Magnetization curves of an Ising model on the fcc lattice, with J₁, J₂, J₃, J₄ and J₆

The infinite fcc lattice consists of the integer points (x, y, z) with x + y + z even, with metric R² = x² + y² + z². Each site has a spin σ = ±1, and H = Σ J σᵢσⱼ, counting each pair once, with couplings labelled by symmetry class.

class | R² | example | pairs per site
1 | 2 | (0,0,0) to (1,1,0) | 6
2 | 4 | (0,0,0) to (2,0,0) | 3
3 | 6 | (0,0,0) to (2,1,1) | 12
4 | 8 | (0,0,0) to (2,2,0) | 6
6 | 12 | (0,0,0) to (2,2,2) | 4

Bound the least energy per site E₀ at each magnetization M from 0 to 1, for (J₁, J₂, J₃, J₄, J₆) = (5, −5, 3, −4, 4), (8, −1, 1, 1, 1) and (20, −3, 1, 3, 2).

With spatial averages M = ⟨σ⟩ and C = ⟨σᵢσⱼ⟩, the energy per site is E = 6J₁C₁ + 3J₂C₂ + 12J₃C₃ + 6J₄C₄ + 4J₆C₆. An inequality that holds in every state of a small cluster can be averaged over all the cluster's symmetry images. That makes it a linear constraint on these moments in any configuration, periodic or not. Below, a, b, c, … are the values on a cluster's sites, in order, and brackets give the classes of their pairs. Coexisting domains of two structures attain the chord between their points (M, E). Kanamori's method proves a chord to be E₀ by writing E minus the chord as a sum of nonnegative terms.

For (5, −5, 3, −4, 4), E = 30C₁ − 15C₂ + 36C₃ − 24C₄ + 16C₆. A search of periodic cells suggests these structures, with moments (M, C₁, C₂, C₃, C₄, C₆):
I: σ = −1 only where y ≡ 0 mod 2 (2-site cell, L1₀ order); (0, −1/3, 1, −1/3, 1, 1); E = −45
II: σ = −1 only at (0,0,0), (0,1,1), (0,1,3), with periods (2,2,0), (2,0,2), (0,2,2) (8-site cell); (1/4, −1/6, 1/2, −1/6, 1, 1/2); E = −69/2
III: σ = −1 only at (0,0,0), with periods (2,0,0), (0,2,0), (0,0,2) (4-site cell, L1₂ order); (1/2, 0, 1, 0, 1, 1); E = −23
IV: σ = −1 only at (0,0,0), with periods (2,2,0), (2,0,2), (0,2,2) (8-site cell); (3/4, 1/2, 1/2, 1/2, 1, 1/2); E = 19/2
V: σ = +1 everywhere; (1, 1, 1, 1, 1, 1); E = 43

On the right triangle a (0,0,0), b (2,2,0), c (1,0,1) [ac in class 1; bc in 3; ab in 4], ⟨(b+c−a)²⟩ = 3 − 2C₁ + 2C₃ − 2C₄ ≥ 1, as the sum is odd, so L₁ = 1 − C₁ + C₃ − C₄ ≥ 0.
On the right triangle a (0,0,0), b (2,2,0), c (0,0,2) [ac in 2; ab in 4; bc in 6], (b+c−a)² ≥ 1 gives L₂ = 1 − C₂ − C₄ + C₆ ≥ 0.
On the tetrahedron a (0,−1,−1), b (2,0,0), c (1,1,0), d (1,0,1) [bc, bd, cd in 1; ab, ac, ad in 3], ⟨(a+b+c+d−1)²⟩ = 5 − 8M + 6C₁ + 6C₃ ≥ 1, so L₃ = 2 − 4M + 3C₁ + 3C₃ ≥ 0.
On a (1,0,−1), b (1,−1,0), c (0,0,0), d (2,0,0), e (1,1,0), f (0,−1,1), g (1,0,1), k (0,1,1), add these lines, whose means follow the arrows:
  −(a + b + c + d + e + f + g + k) → −8M
  ab + ac + ad + ae + bc + bd + bf + bg + ce + cf + cg + ck + de + dg + eg + ek + fg + gk → 18C₁
  ag + be + cd + fk → 4C₂
  af + ak + bk + df + dk + ef → 6C₃
Over 2⁸ states the least sum is −4, so L₄ = 2 − 4M + 9C₁ + 2C₂ + 3C₃ ≥ 0.
Chord I–II is exact, as E − (42M − 45) = (9/2)L₁ + 16L₂ + 10L₃ + (1/2)L₄ + (7/2)(1 − C₄) ≥ 0.
On the sites of L₄, add:
  −3(a + b + c + d + e + f + g + k) → −24M
  ab + ac + ad + ae + bc + bd + bf + bg + ce + cf + cg + ck + de + dg + eg + ek + fg + gk → 18C₁
  ag + be + cd + fk → 4C₂
  af + ak + bk + df + dk + ef → 6C₃
Over 2⁸ states the least sum is −8, so L₅ = 4 − 12M + 9C₁ + 2C₂ + 3C₃ ≥ 0.
Chord II–III is exact, as E − (46M − 46) = (9/2)L₁ + 16L₂ + 10L₃ + (1/2)L₅ + (7/2)(1 − C₄) ≥ 0.
On (0,0,0), (2,1,1) [in class 3], L₆ = ⟨(1−a)(1−b)⟩ = 1 − 2M + C₃ ≥ 0.
On (0,0,0), (1,1,0) [in class 1], L₇ = ⟨(1−a)(1−b)⟩ = 1 − 2M + C₁ ≥ 0.
On the sites of L₄, add:
  −5(a + b + c + d + e + f + g + k) → −40M
  ab + ac + ad + ae + bc + bd + bf + bg + ce + cf + cg + ck + de + dg + eg + ek + fg + gk → 18C₁
  ag + be + cd + fk → 4C₂
  af + ak + bk + df + dk + ef → 6C₃
Over 2⁸ states the least sum is −16, so L₈ = 8 − 20M + 9C₁ + 2C₂ + 3C₃ ≥ 0.
Chord III–IV is exact, as E − (130M − 88) = 16L₂ + (69/2)L₆ + (51/2)L₇ + (1/2)L₈ + 8(1 − C₄) ≥ 0.
On (0,0,0), (2,2,2) [in class 6], L₉ = ⟨(1−a)(1−b)⟩ = 1 − 2M + C₆ ≥ 0.
Chord IV–V is exact, as E − (134M − 91) = 15L₂ + 36L₆ + 30L₇ + L₉ + 9(1 − C₄) ≥ 0.

So in a field, with energy E − hM, M = 0 for 0 < h < 42, M = 1/4 for 42 < h < 46, M = 1/2 for 46 < h < 130, M = 3/4 for 130 < h < 134 and M = 1 for h > 134. A linear program at fixed M also bounds E₀, starting from the range that the one-site moment leaves each term alone (Fréchet's inequalities). The table gives its bound at the M of I, II, III and IV as larger clusters are admitted, and the worst gap there, relative to the 45 by which I beats a random arrangement with the same M, which has E = 0.

M | 0 | 1/4 | 1/2 | 3/4 | gap
each term alone (Fréchet) | −121 | −80 | −39 | 2 | 169%
plus L on ≤ 3 sites | −91 | −115/2 | −24 | 19/2 | 102%
plus L on ≤ 4 sites | −47 | −71/2 | −24 | 19/2 | 4.4%
plus L on ≤ 8 sites | −45 | −69/2 | −23 | 19/2 | 0

For (8, −1, 1, 1, 1), E = 48C₁ − 3C₂ + 12C₃ + 6C₄ + 4C₆. The candidates are:
VI: σ = −1 only where 2x + z ≡ 0, 1 mod 4 (4-site cell, chalcopyrite-like order); (0, −1/3, 1/3, 1/3, −1/3, −1); E = −19
VII: σ = −1 only where 3y + 2z ≡ 0, 1, 4, 7, 8 mod 12 (12-site cell); (1/6, −2/9, 4/9, 1/9, −1/9, −2/3); E = −14
VIII: σ = −1 only where 3x + z ≡ 0, 1 mod 6 (6-site cell); (1/3, −1/9, 5/9, 1/9, 1/9, −1/3); E = −19/3
IX: σ = −1 only where 2x + z ≡ 0 mod 4 (4-site cell, D0₂₂ order); (1/2, 0, 2/3, 1/3, 1/3, 0); E = 4
X: σ = −1 only where 3x + z ≡ 0 mod 6 (6-site cell); (2/3, 1/3, 7/9, 1/3, 5/9, 1/3); E = 67/3
XI: σ = −1 only at (0,0,0), with periods (2,0,0), (1,3,0), (1,0,3) (9-site cell); (7/9, 5/9, 19/27, 5/9, 5/9, 5/9); E = 331/9
V: M = 1, E = 67

On the regular tetrahedron a (0,0,0), b (1,1,0), c (1,0,1), d (0,1,1) [all pairs in class 1], ⟨(a+b+c+d−1)²⟩ = 5 − 8M + 12C₁ ≥ 1, so L₁₀ = 1 − 2M + 3C₁ ≥ 0.
On the tetrahedron a (0,0,0), b (2,0,0), c (0,2,0), d (0,0,2) [ab, ac, ad in 2; bc, bd, cd in 4], ⟨(b+c+d−a−1)²⟩ = 5 − 4M − 6C₂ + 6C₄ ≥ 1, so L₁₁ = 2 − 2M − 3C₂ + 3C₄ ≥ 0.
On the centred hexagon a (0,1,−1), b (1,2,−1), c (0,0,0), d (1,1,0), e (2,2,0), f (1,0,1), g (2,1,1) [ab, ac, ad, bd, be, cd, cf, de, df, dg, eg, fg in 1; ae, af, bc, bg, cg, ef in 3; ag, bf, ce in 4], ⟨(a+b+c+2d+e+f+g−1)²⟩ = 11 − 16M + 36C₁ + 12C₃ + 6C₄ ≥ 1, so L₁₂ = 5 − 8M + 18C₁ + 6C₃ + 3C₄ ≥ 0.
Chord VI–VII is exact, as E − (30M − 19) = (3/2)L₂ + (5/2)L₉ + 4L₁₀ + (1/2)L₁₁ + 2L₁₂ ≥ 0.
On the sites of L₁₂, ⟨(a+b+c+d+e+f+g−2)²⟩ = 11 − 28M + 24C₁ + 12C₃ + 6C₄ ≥ 1, so L₁₃ = 5 − 14M + 12C₁ + 6C₃ + 3C₄ ≥ 0.
Chord VII–VIII is not proved: E − (46M − 111/5) = (3/2)L₂ + (5/2)L₉ + (36/5)L₁₀ + (1/2)L₁₁ + (2/5)L₁₂ + (8/5)L₁₃ ≥ 0 falls 8/15 short, at moments (1/5, −1/5, 7/15, 1/15, −1/15, −3/5) for which no structure was found.
On the sites of L₁₂, ⟨(a+b+c+2d+e+f+g−3)²⟩ = 19 − 48M + 36C₁ + 12C₃ + 6C₄ ≥ 1, so L₁₄ = 3 − 8M + 6C₁ + 2C₃ + C₄ ≥ 0.
Chord VIII–IX is exact, as E − (62M − 27) = (3/2)L₂ + (5/2)L₉ + 4L₁₀ + (1/2)L₁₁ + 6L₁₄ ≥ 0.
On the sites of L₁₂, ⟨(a+b+c+d+e+f+g−4)²⟩ = 23 − 56M + 24C₁ + 12C₃ + 6C₄ ≥ 1, so L₁₅ = 11 − 28M + 12C₁ + 6C₃ + 3C₄ ≥ 0.
Chord IX–X is exact, as E − (110M − 51) = (3/2)L₂ + 24L₇ + (5/2)L₉ + (1/2)L₁₁ + 2L₁₅ ≥ 0.
On a (0,0,0), b (1,1,0), c (2,2,0), d (1,0,1), e (0,1,1), f (2,1,1), g (1,2,1), k (2,0,2), l (1,1,2), m (0,2,2), add:
  −7(a + b + c + d + e + f + g + k + l + m) → −70M
  ab + ad + ae + bc + bd + be + bf + bg + cf + cg + de + df + dk + dl + eg + el + em + fg + fk + fl + gl + gm + kl + lm → 24C₁
  bl + dg + ef → 3C₂
  af + ag + al + bk + bm + cd + ce + cl + dm + ek + fm + gk → 12C₃
  ac + ak + am + ck + cm + km → 6C₄
Over 2¹⁰ states the least sum is −29, so L₁₆ = 29 − 70M + 24C₁ + 3C₂ + 12C₃ + 6C₄ ≥ 0.
Chord X–XI is exact, as E − (130M − 193/3) = 8L₆ + 40L₇ + 4L₉ + (4/3)L₁₁ + (1/3)L₁₆ ≥ 0.
On (0,0,0), (2,2,0) [in class 4], L₁₇ = ⟨(1−a)(1−b)⟩ = 1 − 2M + C₄ ≥ 0.
Chord XI–V is exact, as E − (136M − 69) = 12L₆ + 48L₇ + 4L₉ + L₁₁ + 3L₁₇ ≥ 0.
So M = 0 for 0 < h < 30, M = 1/2 for 62 < h < 110, M = 2/3 for 110 < h < 130, M = 7/9 for 130 < h < 136 and M = 1 for h > 136. This leaves out the structures next to an unproved chord. At M = 0 the linear program's bound, with Fréchet's inequalities always kept, drops from −19 to −21 without L₂, −65/3 without L₁₀, −21 without L₁₁ and −65/3 without L₁₂. No other single L matters there.

For (20, −3, 1, 3, 2), E = 120C₁ − 9C₂ + 12C₃ + 18C₄ + 8C₆. The candidates are:
VI: M = 0, E = −53
VII: M = 1/6, E = −110/3
XII: σ = −1 only where 2y − 3z ≡ 0, 1, 4, 8, 9, 13 mod 16 (16-site cell); (1/4, −1/6, 1/3, 5/24, −1/6, −1/2); E = −55/2
VIII: M = 1/3, E = −53/3
XIII: σ = −1 only where x + 2z ≡ 0, 3 mod 7 (7-site cell); (3/7, −1/21, 3/7, 1/3, 1/21, −1/7); E = −41/7
IX: M = 1/2, E = 4
XIV: σ = −1 only where 2x + z ≡ 0 mod 5 (5-site cell, D1ₐ order); (3/5, 1/5, 7/15, 7/15, 1/5, 1/5); E = 153/5
XI: M = 7/9, E = 733/9
V: M = 1, E = 149

On a (2,0,0), b (1,1,0), c (0,2,0), d (1,0,1), e (0,1,1), f (0,0,2) [ab, ad, bc, bd, be, ce, de, df, ef in 1; ae, bf, cd in 3; ac, af, cf in 4], ⟨(a+b+c+d+e+f−1)²⟩ = 7 − 12M + 18C₁ + 6C₃ + 6C₄ ≥ 1, so L₁₈ = 1 − 2M + 3C₁ + C₃ + C₄ ≥ 0.
Chord VI–VII is exact, as E − (98M − 53) = 8L₉ + 28L₁₀ + 3L₁₁ + L₁₂ + 6L₁₈ ≥ 0.
On the sites of L₁₆, add:
  −3(a + b + c + d + e + f + g + k + l + m) → −30M
  ab + ad + ae + bc + bd + be + bf + bg + cf + cg + de + df + dk + dl + eg + el + em + fg + fk + fl + gl + gm + kl + lm → 24C₁
  bl + dg + ef → 3C₂
  af + ag + al + bk + bm + cd + ce + cl + dm + ek + fm + gk → 12C₃
  ac + ak + am + ck + cm + km → 6C₄
Over 2¹⁰ states the least sum is −9, so L₁₉ = 3 − 10M + 8C₁ + C₂ + 4C₃ + 2C₄ ≥ 0.
Chord VII–XII is not proved: E − (110M − 277/5) = 8L₉ + (152/5)L₁₀ + (18/5)L₁₁ + (2/5)L₁₂ + (12/5)L₁₈ + (9/5)L₁₉ ≥ 0 falls 2/5 short, at moments (1/5, −1/5, 7/15, 1/15, −1/15, −3/5) for which no structure was found.
Chord XII–VIII is exact, as E − (118M − 57) = 8L₉ + 32L₁₀ + 4L₁₁ + 3L₁₉ ≥ 0.
On the sites of L₃, ⟨(b+c+d−a−1)²⟩ = 5 − 4M + 6C₁ − 6C₃ ≥ 1, so L₂₀ = 2 − 2M + 3C₁ − 3C₃ ≥ 0.
Chord VIII–XIII is not proved: E − (124M − 297/5) = 8L₉ + (142/5)L₁₀ + (37/10)L₁₁ + (27/10)L₁₄ + (21/10)L₁₉ + (3/5)L₂₀ ≥ 0 falls 2/5 short, at moments (2/5, −1/15, 1/3, 1/3, −1/15, −1/5) for which no structure was found.
Chord XIII–IX is exact, as E − (138M − 65) = 8L₉ + 20L₁₀ + 3L₁₁ + 9L₁₄ + 2L₂₀ ≥ 0.
Chord IX–XIV is exact, as E − (266M − 129) = 78L₇ + 8L₉ + 3L₁₁ + 3L₁₅ + 2L₂₀ ≥ 0.
Chord XIV–XI is exact, as E − (286M − 141) = 96L₇ + 8L₉ + 4L₁₁ + L₁₆ ≥ 0.
Chord XI–V is exact, as E − (304M − 155) = 12L₆ + 120L₇ + 8L₉ + 3L₁₁ + 9L₁₇ ≥ 0.
So M = 0 for 0 < h < 98, M = 1/2 for 138 < h < 266, M = 3/5 for 266 < h < 286, M = 7/9 for 286 < h < 304 and M = 1 for h > 304. This leaves out the structures next to an unproved chord. At M = 0 the linear program's bound drops from −53 to −161/3 without L₁₁. No other single L matters there.

The searches whose results were kept took 0.5 s, with candidate clusters and inequalities already listed.